Bazley's projection for a perturbed oscillator on the half-line

(a) A particle on the half-line x > 0, with ψ(0) = 0, has H = −d²/dx² + V with V = V₀ + P, V₀ = x²/4 and P = 4/(x² + 4) (ħ²/2m = 1). E₀ is its lowest energy. Bound E₀ from below using only matrix elements of 1/P.
(b) As in (a), with V₀ = x².
(c) As in (a), with V₀ = 4x².

Bounds are rounded outwards (lower ones down, upper ones up). Gaps and percentages come from the rounded numbers as printed.

(a) Writing ψ = xf(x) makes f a radial function in 3 dimensions, with ∇²f = f″ + 2f′/x and weight x².

With V₀ alone the levels are eₙ = (1/2)(4n + 3), so E₀ ≥ 3/2. As P > 0, Cauchy–Schwarz gives P ≥ Σ|φᵢ⟩(M⁻¹)ᵢⱼ⟨φⱼ| over the first few eigenfunctions, with Mᵢⱼ = (φᵢ, φⱼ/P). This leaves all other levels unmoved. Here 1/P = x²/4 + 1. In units of ‖φ₀‖², integrals are averages over e^(−x²/2), with ⟨xⁿ⁺²⟩/⟨xⁿ⟩ = n + 3.

Start with φ₀ = e^(−x²/4):
  M₀₀ = ⟨1 + x²/4⟩ = 1 + 3/4 = 7/4
The lowest level moves to 3/2 + 4/7 = 29/14, which is under e₁ = 7/2 and so bounds E₀.

Add φ₁ = (1 − x²/3)e^(−x²/4), of energy 7/2 and squared norm 2/3:
  M₀₁ = ⟨1 − x²/12 − x⁴/12⟩ = 1 − 1/4 − 5/4 = −1/2
  M₁₁ = ⟨1 − 5x²/12 − x⁴/18 + x⁶/36⟩ = 1 − 5/4 − 5/6 + 35/12 = 11/6
On this span the operator is diag(e) + M⁻¹diag(‖φ‖²) = [[301/142, 8/71], [12/71, 553/142]]. Its characteristic equation 284E² − 1708E + 2339 = 0 has no root below 2.109, which is under e₂ = 11/2 and so bounds E₀.

Add φ₂ = (1 − 2x²/3 + x⁴/15)e^(−x²/4), of energy 11/2 and squared norm 8/15:
  M₀₂ = ⟨1 − 5x²/12 − x⁴/10 + x⁶/60⟩ = 1 − 5/4 − 3/2 + 7/4 = 0
  M₁₂ = ⟨1 − 3x²/4 + 7x⁴/180 + x⁶/20 − x⁸/180⟩ = 1 − 9/4 + 7/12 + 21/4 − 21/4 = −2/3
  M₂₂ = ⟨1 − 13x²/12 + 11x⁴/45 + x⁶/18 − 4x⁸/225 + x¹⁰/900⟩ = 1 − 13/4 + 11/3 + 35/6 − 84/5 + 231/20 = 2
On this span the operator is diag(e) + M⁻¹diag(‖φ‖²) = [[787/370, 24/185, 32/925], [36/185, 1463/370, 112/925], [12/185, 28/185, 10743/1850]]. Its characteristic equation 7400E³ − 87972E² + 323214E − 359987 = 0 has no root below 2.11296, which is under e₃ = 15/2 and so bounds E₀.

Upper bound. Take f = (4 + x²)φ with φ = e^(−x²/3), where the prefactor cancels the denominator of P. Averaging over the normalized φ², ⟨xⁿ⁺²⟩/⟨xⁿ⟩ = 3(n + 3)/4, so ⟨x²⟩ = 9/4, ⟨x⁴⟩ = 135/16 and ⟨x⁶⟩ = 2835/64. Then
  norm = ⟨x⁴ + 8x² + 16⟩ = 135/16 + 18 + 16 = 679/16
  kinetic = ⟨4x⁶/9 + 8x⁴/9 + 4x²/9⟩ = 315/16 + 15/2 + 1 = 451/16
  potential = ⟨x⁶/4 + 2x⁴ + 8x² + 16⟩ = 2835/256 + 135/8 + 18 + 16 = 15859/256
and E₀ ≤ (451/16 + 15859/256)/(679/16) = 23075/10864 < 2.12399.

So 2.11296 ≤ E₀ ≤ 2.12399, a gap of 1.8% of the shift that P causes (0.614). Numerically (uncertified) E₀ ≈ 2.113837. On the same scale the lower bounds 1.50000, 2.07142, 2.10900 and 2.11296 miss it by 100%, 6.9%, 0.79% and 0.14%, and the upper by 1.7%.

(b) With V₀ alone the levels are eₙ = 4n + 3, so E₀ ≥ 3. Here 1/P = x²/4 + 1. In units of ‖φ₀‖², integrals are averages over e^(−x²), with ⟨xⁿ⁺²⟩/⟨xⁿ⟩ = (n + 3)/2.

Start with φ₀ = e^(−x²/2):
  M₀₀ = ⟨1 + x²/4⟩ = 1 + 3/8 = 11/8
The lowest level moves to 3 + 8/11 = 41/11, which is under e₁ = 7 and so bounds E₀.

Add φ₁ = (1 − 2x²/3)e^(−x²/2), of energy 7 and squared norm 2/3:
  M₀₁ = ⟨1 − 5x²/12 − x⁴/6⟩ = 1 − 5/8 − 5/8 = −1/4
  M₁₁ = ⟨1 − 13x²/12 + x⁴/9 + x⁶/9⟩ = 1 − 13/8 + 5/12 + 35/24 = 5/4
On this span the operator is diag(e) + M⁻¹diag(‖φ‖²) = [[199/53, 16/159], [8/53, 1201/159]]. Its characteristic equation 159E² − 1798E + 4507 = 0 has no root below 3.7507, which is under e₂ = 11 and so bounds E₀.

Add φ₂ = (1 − 4x²/3 + 4x⁴/15)e^(−x²/2), of energy 11 and squared norm 8/15:
  M₀₂ = ⟨1 − 13x²/12 − x⁴/15 + x⁶/15⟩ = 1 − 13/8 − 1/4 + 7/8 = 0
  M₁₂ = ⟨1 − 7x²/4 + 59x⁴/90 + x⁶/9 − 2x⁸/45⟩ = 1 − 21/8 + 59/24 + 35/24 − 21/8 = −1/3
  M₂₂ = ⟨1 − 29x²/12 + 74x⁴/45 − 2x⁶/15 − 8x⁸/75 + 4x¹⁰/225⟩ = 1 − 29/8 + 37/6 − 7/4 − 63/10 + 231/40 = 19/15
On this span the operator is diag(e) + M⁻¹diag(‖φ‖²) = [[10523/2801, 304/2801, 64/2801], [456/2801, 21279/2801, 352/2801], [120/2801, 440/2801, 32083/2801]]. Its characteristic equation 2801E³ − 63885E² + 444099E − 914879 = 0 has no root below 3.75218, which is under e₃ = 15 and so bounds E₀.

Upper bound. Take f = (4 + x²)φ with φ = e^(−5x²/8), where the prefactor cancels the denominator of P. Averaging over the normalized φ², ⟨xⁿ⁺²⟩/⟨xⁿ⟩ = 2(n + 3)/5, so ⟨x²⟩ = 6/5, ⟨x⁴⟩ = 12/5 and ⟨x⁶⟩ = 168/25. Then
  norm = ⟨x⁴ + 8x² + 16⟩ = 12/5 + 48/5 + 16 = 28
  kinetic = ⟨25x⁶/16 + 15x⁴/2 + 9x²⟩ = 21/2 + 18 + 54/5 = 393/10
  potential = ⟨x⁶ + 8x⁴ + 20x² + 16⟩ = 168/25 + 96/5 + 24 + 16 = 1648/25
and E₀ ≤ (393/10 + 1648/25)/28 = 5261/1400 < 3.75786.

So 3.75218 ≤ E₀ ≤ 3.75786, a gap of 0.76% of the shift that P causes (0.752). Numerically (uncertified) E₀ ≈ 3.752363. On the same scale the lower bounds 3.00000, 3.72727, 3.75070 and 3.75218 miss it by 100%, 3.3%, 0.22% and 0.024%, and the upper by 0.73%.

(c) With V₀ alone the levels are eₙ = 2(4n + 3), so E₀ ≥ 6. Here 1/P = x²/4 + 1. In units of ‖φ₀‖², integrals are averages over e^(−2x²), with ⟨xⁿ⁺²⟩/⟨xⁿ⟩ = (n + 3)/4.

Start with φ₀ = e^(−x²):
  M₀₀ = ⟨1 + x²/4⟩ = 1 + 3/16 = 19/16
The lowest level moves to 6 + 16/19 = 130/19, which is under e₁ = 14 and so bounds E₀.

Add φ₁ = (1 − 4x²/3)e^(−x²), of energy 14 and squared norm 2/3:
  M₀₁ = ⟨1 − 13x²/12 − x⁴/3⟩ = 1 − 13/16 − 5/16 = −1/8
  M₁₁ = ⟨1 − 29x²/12 + 10x⁴/9 + 4x⁶/9⟩ = 1 − 29/16 + 25/24 + 35/48 = 23/24
On this span the operator is diag(e) + M⁻¹diag(‖φ‖²) = [[2954/431, 32/431], [48/431, 6338/431]]. Its characteristic equation 431E² − 9292E + 43436 = 0 has no root below 6.85277, which is under e₂ = 22 and so bounds E₀.

Upper bound. Take f = (4 + x²)φ with φ = e^(−7x²/6), where the prefactor cancels the denominator of P. Averaging over the normalized φ², ⟨xⁿ⁺²⟩/⟨xⁿ⟩ = 3(n + 3)/14, so ⟨x²⟩ = 9/14, ⟨x⁴⟩ = 135/196 and ⟨x⁶⟩ = 405/392. Then
  norm = ⟨x⁴ + 8x² + 16⟩ = 135/196 + 36/7 + 16 = 4279/196
  kinetic = ⟨49x⁶/9 + 308x⁴/9 + 484x²/9⟩ = 45/8 + 165/7 + 242/7 = 3571/56
  potential = ⟨4x⁶ + 32x⁴ + 68x² + 16⟩ = 405/98 + 1080/49 + 306/7 + 16 = 8417/98
and E₀ ≤ (3571/56 + 8417/98)/(4279/196) = 58665/8558 < 6.85499.

So 6.85277 ≤ E₀ ≤ 6.85499, a gap of 0.26% of the shift that P causes (0.853). Numerically (uncertified) E₀ ≈ 6.853107. On the same scale the lower bounds 6.00000, 6.84210 and 6.85277 miss it by 100%, 1.3% and 0.040%, and the upper by 0.22%.